The three lowest ¹Pᵉ levels of C⁴⁺, with all forces screened at κ = 0.2

Two electrons move in continuous space around a fixed nucleus of charge 6. In atomic units,
H = p₁²/2 + p₂²/2 − 6exp(−0.2r₁)/r₁ − 6exp(−0.2r₂)/r₂ + exp(−0.2r₁₂)/r₁₂.
The ¹Pᵉ sector has L = 1, even parity and symmetry in the positions of 1 and 2. It has no s orbitals, so its continuum starts at E∞, the screened 2p energy of C⁵⁺. Enclose its lowest levels E₁ ≤ E₂ ≤ E₃, relative to the binding energies Bₖ = E∞ − Eₖ, taking the bound on E₄ from a homotopy.

Bounds and the final ranges are rounded outwards (lower ends down, upper ends up). Gaps and shortfalls come from the printed numbers, unless stated otherwise.

The start. Dropping exp(−0.2r₁₂)/r₁₂ leaves H(0), two electrons in −6exp(−0.2r)/r. Counting nodes in interval arithmetic gives −3.394217240 ≤ E∞ ≤ −3.394217239. Every other orbital with l ≥ 1 lies above −1.1, and twice that exceeds E∞, so below E∞ one electron stays in 2p. Screening raises a level by between 0 and 1.2:
orbital | Coulomb | screened ≥ | Coulomb + 1.2
3p | −2.00000 | −1.01910 | −0.80000
4p | −1.12500 | −0.29476 | 0.07500
5p | −0.72000 | −0.05328 | 0.48000
There is no 6p level below −0.0006.
Adding E∞, the lowest ¹Pᵉ levels of H(0) are at least −4.41332 (2p3p), −3.68898 (2p4p), −3.44750 (2p5p) and −3.39482 (all the rest).

The homotopy. H(t) = H(0) + t exp(−0.2r₁₂)/r₁₂ increases with t, so E₄ ≥ −3.39482, which is H(0)'s bound, holds at t = 1 too, with no intermediate step.

Temple and Lehmann. Take the bound on E₄ as ρ = −3.39482. No level lies between E₃ and ρ, so (H − E₃)(H + 3.39482) ≥ 0. Any ψ with ⟨H⟩ < −3.39482 and variance σ² then gives E₃ ≥ ⟨H⟩ − σ²/(−3.39482 − ⟨H⟩). Temple's bound uses the third Rayleigh–Ritz function, and Lehmann's the function that maximizes the right-hand side, among
ψ = AP(Ω) exp(−3r₁ − 0.46r₂) + AP(Ω − 2) exp(−4.5r₁ − 4.5r₂) + (1 ↔ 2),
where wⱼ = xⱼ + iyⱼ, A = w₁z₂ − z₁w₂, and each P(n) is any polynomial of degree n in r₁, r₂, r₁₂ (absent for n < 0). The table gives the Ritz upper bound, that function's variance, the two lower bounds, and the gap from Lehmann to Ritz.
Ω | terms | Ritz | σ² | Temple | Lehmann | gap/B₃ | seconds
1 | 4 | −0.579 | 2.11 | – | – | – | 0.09
2 | 10 | −3.4037 | 0.00465 | −3.93 | −3.54 | 8.1 | 0.1
3 | 21 | −3.4066 | 0.00273 | −3.64 | −3.488 | 4.8 | 0.5
4 | 38 | −3.4103 | 0.00214 | −3.55 | −3.448 | 2.2 | 0.8
5 | 63 | −3.41086 | 0.00101 | −3.474 | −3.428 | 1.0 | 2
6 | 97 | −3.41100 | 4.54e-4 | −3.440 | −3.4166 | 0.33 | 3
7 | 142 | −3.41101 | 1.22e-4 | −3.4186 | −3.4125 | 0.089 | 6
8 | 199 | −3.41102 | 3.11e-5 | −3.4130 | −3.41133 | 0.018 | 10
Up to Ω = 1 the Ritz value exceeds −3.39482, so no lower bound is given. Interval arithmetic certifies −3.41133 ≤ E₃ ≤ −3.41102, and the upper bound gives the scale B₃ ≈ 0.01680.

Where the slack in E₃ is. By quadrature, each range of the larger distance holds these shares of the Ritz function's probability and variance:
max(r₁, r₂) | probability at Ω = 6 | σ² at Ω = 3 | σ² at Ω = 6
below 0.3 | < 0.1% | 2.5% | 19.3%
0.3 to 2 | 1.8% | 57.6% | 71.1%
2 to 10 | 33.8% | 33.8% | 7.7%
10 to 30 | 64.3% | 6.1% | 1.8%
above 30 | 0.1% | < 0.1% | 0.1%

Level 2. The lower bound on E₃, rounded down, now serves as ρ = −3.412, with
ψ = AP(Ω) exp(−3r₁ − 1.2r₂) + AP(Ω − 2) exp(−4.5r₁ − 4.5r₂) + (1 ↔ 2).
Ω | terms | Ritz | σ² | Temple | Lehmann | gap/B₂ | seconds
1 | 4 | −3.36 | 0.695 | – | – | – | 0.09
2 | 10 | −3.56271 | 0.003661 | −3.588 | −3.576 | 0.077 | 0.2
3 | 21 | −3.56666 | 0.00480 | −3.598 | −3.5710 | 0.025 | 0.5
4 | 38 | −3.56777 | 3.34e-4 | −3.5700 | −3.56793 | 9.2e-4 | 1
5 | 63 | −3.567843 | 5.29e-5 | −3.56819 | −3.567865 | 1.3e-4 | 2
6 | 97 | −3.5678502 | 5.65e-6 | −3.567887 | −3.5678524 | 1.3e-5 | 4
7 | 142 | −3.56785080 | 4.57e-7 | −3.5678538 | −3.56785101 | 1.2e-6 | 6
Up to Ω = 1 the Ritz value exceeds −3.412, so no lower bound is given. So −3.56785101 ≤ E₂ ≤ −3.56785080, and the upper bound gives the scale B₂ ≈ 0.1736.

A certificate of 9 terms:
ψ = (1 − 1.8r₂ − 0.0583r₁₂ + 0.704r₂² + 0.00925r₁₂² − 0.0923r₂³ − 0.0183r₁²r₂ + 0.00953r₂⁴ + 0.00645r₁²r₂²) A exp(−3r₁ − 1.2r₂) + (1 ↔ 2)
has ⟨H⟩ ≈ −3.56770 and σ² ≈ 4.35e-4. Subtracting 4.35e-4/0.1557 gives E₂ ≥ −3.5705, which is 0.015 B₂ short of the upper bound. Refitting without each term in turn, with unrounded coefficients, multiplies the shortfall by 9.4, 13, 4.5, 6.8, 3.0, 2.4, 2.2, 2.6, 3.1.

Uncertified moments of three trial functions for E₂, where a cusp is the mean logarithmic slope of ψ/A at contact:
function | Ritz, Ω = 2 | Lehmann, Ω = 2 | Ritz, Ω = 7
⟨r₁⟩ = ⟨r₂⟩ | 2.775 | 2.741 | 2.993
⟨r₁₂⟩ | 4.812 | 4.747 | 5.236
⟨1/r₁₂⟩ | 0.2506 | 0.2566 | 0.2322
cusp in r₁ (Kato's value: −3) | −3.000 | −2.992 | −3.000

Level 1. The lower bound on E₂, rounded down, now serves as ρ = −3.568, with
ψ = AP(Ω) exp(−3r₁ − 1.7r₂) + AP(Ω − 2) exp(−4.5r₁ − 4.5r₂) + (1 ↔ 2).
Ω | terms | Ritz | σ² | Temple | Lehmann | gap/B₁ | seconds
0 | 1 | −3.93 | 0.806 | −6.2 | −6.2 | 3.1 | 0.07
1 | 4 | −4.12197 | 0.00304 | −4.1275 | −4.1253 | 0.0046 | 0.1
2 | 10 | −4.12288 | 0.001007 | −4.1247 | −4.12349 | 8.4e-4 | 0.2
3 | 21 | −4.122997 | 2.22e-5 | −4.123038 | −4.123011 | 1.9e-5 | 0.5
4 | 38 | −4.1229988 | 1.56e-6 | −4.1230017 | −4.1230008 | 2.7e-6 | 1
So −4.1230008 ≤ E₁ ≤ −4.1229988, and the upper bound gives the scale B₁ ≈ 0.7288.

A certificate of 8 terms:
ψ = (1 − 1.4r₂ − 0.13r₁ − 0.14r₁₂ + 0.11r₁r₂ − 0.09r₁r₁₂ + 0.013r₁₂² − 0.017r₁²r₁₂) A exp(−3r₁ − 1.7r₂) + (1 ↔ 2)
has ⟨H⟩ ≈ −4.121698 and σ² ≈ 0.001025. Subtracting 0.001025/0.553698 gives E₁ ≥ −4.12355, which is 7.6e-4 B₁ short of the upper bound. Refitted without each term in turn, the shortfall grows by factors of 29, 330, 1.5, 6.3, 2.4, 3.3, 1.6, 1.4.

What mattered for E₁. With the space at Ω = 3 restricted in one way at a time, the unrounded bounds lie this far from the unrounded Ritz value at Ω = 4, in units of B₁:
restriction | terms | Ritz above | Lehmann below
full space | 21 | 1.9e-6 | 1.6e-5
without exp(−4.5r₁ − 4.5r₂) | 20 | 2.3e-6 | 1.6e-5
no r₁₂ in P | 11 | 0.0015 | 0.013
even powers of r₁₂ in P | 14 | 1.3e-4 | 0.0027
P linear in r₁₂ | 17 | 1.5e-5 | 2.8e-4
P quadratic in r₁₂ | 20 | 2.1e-6 | 2.4e-5

What follows. One unit of energy is about 27.211 eV, and the approximate values come from the lower ends. The last 2 columns show how far each lower bound falls short of the best upper one, divided by that level's scale.
k | Bₖ | ≈ Bₖ in eV | H(0) | Lehmann
1 | 0.7287815 to 0.7287836 | 19.8 | 0.40 | 2.7e-6
2 | 0.17363356 to 0.17363378 | 4.72 | 0.70 | 1.2e-6
3 | 0.01680 to 0.01712 | 0.457 | 2.2 | 0.018
Any fourth ¹Pᵉ level is bound by at most 0.00061.